One hole at infinite repulsion on the complete bipartite graph of 3 + 4 sites

Six electrons, at most one to a site, move with the hopping T for each spin, whose one-particle matrix is also called T. For this Hamiltonian H, enclose the lowest eigenvalue E₀, and compare it with the fully polarized states, for
  (a) T = (2c₁†c₄ + c₁†c₅ + c₁†c₆ + c₁†c₇ + 2c₂†c₄ + c₂†c₅ + c₂†c₆ + c₂†c₇ + 2c₃†c₄ + c₃†c₅ + c₃†c₆ + c₃†c₇ + h.c.)
  (b) T = (c₁†c₄ + c₁†c₅ + c₁†c₆ + c₁†c₇ + c₂†c₄ + c₂†c₅ + c₂†c₆ + c₂†c₇ + c₃†c₄ + c₃†c₅ + c₃†c₆ + c₃†c₇ + h.c.)
  (c) T = (c₁†c₄ + 3c₁†c₅ + 3c₁†c₆ + c₁†c₇ + 3c₂†c₄ + c₂†c₅ + c₂†c₆ + 3c₂†c₇ + 3c₃†c₄ + 3c₃†c₅ + 3c₃†c₆ + 3c₃†c₇ + h.c.)

Bounds are rounded outwards (lower ones down, upper ones up). Percentages come from the rounded numbers as printed.

(a) Split a state by the hole's site. Each hop maps one part unitarily onto another, so by Cauchy–Schwarz the energy is at least that of one particle whose amplitudes are the parts' norms, with every hopping negative (Nagaoka). For a positive vector, the least ratio of image to vector bounds that matrix from below. The negative hoppings map (17, 17, 17, 22, 11, 11, 11) to (−77, −77, −77, −102, −51, −51, −51), so E₀ ≥ −51/11 ≥ −4.6364.

Among polarized electrons the hole moves with −T. Here −T already has only negative hoppings, so a polarized state is a ground state. The amplitudes (3, 3, 3, 4, 2, 2, 2) go to (−14, −14, −14, −18, −9, −9, −9), and ⟨H⟩ = −252/55 ≤ −4.5818.

Hence −4.6364 ≤ E₀ ≤ −4.5818, a gap of 1.2% of the trial energy's depth below the spectrum's mean (at 0). Numerically (uncertified) E₀ ≈ −4.5826, so the lower bound has 99% of the slack.

(b) The negative hoppings map (15, 15, 15, 13, 13, 13, 13) to (−52, −52, −52, −45, −45, −45, −45), so E₀ ≥ −52/15 ≥ −3.4667.

Here −T already has only negative hoppings, so a polarized state is a ground state. The amplitudes (6, 6, 6, 5, 5, 5, 5) go to (−20, −20, −20, −18, −18, −18, −18), and ⟨H⟩ = −720/208 = −45/13 ≤ −3.4615.

Hence −3.4667 ≤ E₀ ≤ −3.4615, a gap of 0.15% of the trial energy's depth below the spectrum's mean (at 0). Numerically E₀ ≈ −3.46410, so the lower bound has 50% of the slack.

(c) The negative hoppings map (9, 9, 13, 9, 9, 9, 9) to (−72, −72, −108, −75, −75, −75, −75), so E₀ ≥ −25/3 ≥ −8.3334.

Here −T already has only negative hoppings, so a polarized state is a ground state. The amplitudes (2, 2, 3, 2, 2, 2, 2) go to (−16, −16, −24, −17, −17, −17, −17), and ⟨H⟩ = −272/33 ≤ −8.2424.

Hence −8.3334 ≤ E₀ ≤ −8.2424, a gap of 1.1% of the trial energy's depth below the spectrum's mean (at 0). Numerically E₀ ≈ −8.2462, so the lower bound has 96% of the slack.